Two-sided bounds on the ionization energies of HgCl₂

HgCl₂ is linear, in the order Cl–Hg–Cl along z. It has Cl–Hg = 2.31 Å. Ĥ is the Coulomb Hamiltonian of 12 electrons (42 more are frozen) in 9 orbitals: 7σg² 6σu² 3πu⁴ 3πg⁴ of Hartree–Fock (RHF) in def2-TZVP (whose core potential replaces a further 60 electrons, not counted in the labels), and the span of their 3 most occupied MP2 natural virtuals. Its rounded integrals define a finite-basis problem, not the continuum one. Energies are in eV, with totals counted from E(RHF) = −1071.621 Eh. The Fock levels are 7σg −13.91, 6σu −13.02, 3πu −12.73, 3πg −12.14, 8σg 5.64 and 4πu 12.54. Percentages are uncertified weights of vectors in excitations i → a of the RHF determinant (only the largest are listed).

ψ is the lowest of 362 ¹Ag states (in D₂h). Bound the vertical ionization energies I₁ ≤ I₂ ≤ …, counted within each symmetry, to ²B₃g, ²B₃u and ²B₁u states of HgCl₂⁺ in the same orbitals, with trial spaces of up to n + 1 holes and n particles (1h, 2h1p, …) and sharp floors under higher levels. Bounds are rounded outwards. Widths are taken from the printed bounds; other table entries, intermediate steps and diagnostics use unrounded values.

As exceptions, the intervals for I + ε and comparisons between bounds come from the printed numbers. In the tables, the Ritz value θ₁ is an upper bound, and so is rounded up.

A converged Temple bound fixes ψ's energy at −0.7260. Counted from there, Ritz values θ_j are upper bounds on I_j. Let W be the Gram matrix of their residuals, with W₁₁ = σ₁². Let β_m be level m + 1, rounded down after an untimed diagonalization and proved by a Cholesky factorization, so that I_(m+1) ≥ β_m. If θ_m < β_m, the eigenvalues of the m×m matrix θ_j δ_jk − W_jk/√((β_m − θ_j)(β_m − θ_k)) are lower bounds on I₁ to I_m (Lehmann; Temple for m = 1).

²B₃g has 756 states, beginning with 95% 3πg hole, 55% 7σg 3πg → 8σg, 54% 7σg 3πg → 8σg and 98% 3πu 3πg → 4πu, and β₁ = 20.79, β₂ = 22.86 and β₃ = 26.06. The bare 3πg hole has θ = 12.138 + 0.726, and 36% of its variance is from 2h1p terms; its largest part is 22% 6σu 3πu → 8σg. At 2h1p, θ₁ = 12.159, θ₂ = 21.172, W₁₁ = 22.08, W₂₂ = 13.37 and |W₁₂| = 0.3455. Temple gives I₁ ≥ 12.159 − 22.08/(20.79 − 12.159) ≈ 9.60. For m = 2 the diagonal is 12.159 − 22.08/10.701 = 10.10 and 21.172 − 13.37/1.688 = 13.25, and the coupling 0.3455/√(10.701×1.688) = 0.0813, so I₁ ≥ 10.09 and I₂ ≥ 13.25.
space | size | ms | θ₁ | σ₁ | I₁ ≥ (m = 1) | I₁ ≥ (m = 2) | I₁ ≥ (m = 3) | I₂ without β₁
1h | 1 | 0.6 | 12.87 | 6.32 | 7.82 | – | – | –
2h1p | 15 | 1 | 12.16 | 4.70 | 9.60 | 10.09 | 10.55 | [18.38, 21.18]
3h2p | 102 | 1 | 11.61 | 1.34 | 11.40 | 11.44 | 11.47 | [19.11, 21.02]
4h3p | 322 | 5 | 11.583 | 0.712 | 11.527 | 11.537 | 11.547 | [20.737, 20.797]
5h4p | 591 | 21 | 11.5755 | 0.102 | 11.5743 | 11.5745 | 11.5747 | [20.7868, 20.7921]
6h5p | 729 | 36 | 11.5754 | 0.0329 | 11.5752 | 11.5753 | 11.5753 | [20.7916, 20.7917]
At 2h1p, m = 3 is 1.6 times as tight as Temple.

²B₃u has 768 states, beginning with 95% 3πu hole, 53% 6σu 3πg → 8σg, 45% 6σu 3πg → 8σg and 56% 3πg² → 4πu, and β₁ = 20.78, β₂ = 22.98 and β₃ = 25.89. The bare 3πu hole has θ = 12.733 + 0.726, and 35% of its variance is from 2h1p terms; its largest part is 21% 6σu 3πg → 8σg. At 2h1p, Temple gives I₁ ≥ 12.726 − 4.568²/(20.78 − 12.726) ≈ 10.13.
space | size | ms | θ₁ | σ₁ | I₁ ≥ (m = 1) | I₁ ≥ (m = 2) | I₁ ≥ (m = 3)
1h | 1 | 1 | 13.46 | 6.30 | 8.03 | – | –
2h1p | 15 | 3 | 12.73 | 4.57 | 10.13 | 10.69 | 11.13
3h2p | 102 | 2 | 12.20 | 1.32 | 11.98 | 12.02 | 12.06
4h3p | 334 | 9 | 12.171 | 0.655 | 12.120 | 12.131 | 12.139
5h4p | 603 | 29 | 12.1651 | 0.0985 | 12.1639 | 12.1641 | 12.1643
6h5p | 741 | 34 | 12.1650 | 0.0259 | 12.1648 | 12.1648 | 12.1649
At 2h1p, m = 3 is 1.6 times as tight as Temple.

²B₁u has 756 states, beginning with 96% 6σu hole, 98% 3πu 3πg → 8σg, 98% 3πu 3πg → 8σg and 85% 7σg 6σu → 8σg, and β₁ = 19.98 and β₃ = 25.02. The bare 6σu hole has θ = 13.023 + 0.726, and 28% of its variance is from 2h1p terms; its largest part is 18% 7σg 6σu 3πu → 8σg 4πu. At 2h1p, Temple gives I₁ ≥ 13.332 − 4.532²/(19.98 − 13.332) ≈ 10.24.
space | size | ms | θ₁ | σ₁ | I₁ ≥ (m = 1) | I₁ ≥ (m = 3)
1h | 1 | 0.6 | 13.75 | 5.43 | 9.02 | –
2h1p | 15 | 1 | 13.34 | 4.53 | 10.24 | 11.57
3h2p | 102 | 2 | 12.825 | 1.10 | 12.655 | 12.725
4h3p | 322 | 5 | 12.813 | 0.642 | 12.755 | 12.778
5h4p | 591 | 20 | 12.8074 | 0.0796 | 12.8064 | 12.8068
6h5p | 729 | 35 | 12.8074 | 0.0284 | 12.8072 | 12.8072
At 2h1p, m = 3 is 1.8 times as tight as Temple.

The best bounds, including those from β, compare with Koopmans' theorem (ε is the Fock level, as rounded) as follows, for the distinct tabulated levels enclosed to within 2 eV:
state | largest part | I | width/I | Koopmans' −ε | I + ε
1 ²B₃g | 95% 3πg hole | [11.5753, 11.5754] | 0.00086% | 12.14 | [−0.5647, −0.5646]
1 ²B₃u | 95% 3πu hole | [12.1649, 12.1650] | 0.00082% | 12.73 | [−0.5651, −0.5650]
1 ²B₁u | 96% 6σu hole | [12.8072, 12.8074] | 0.0016% | 13.02 | [−0.2128, −0.2126]
2 ²B₃g | 55% 7σg 3πg → 8σg | [20.7916, 20.7917] | 0.00048% | – | –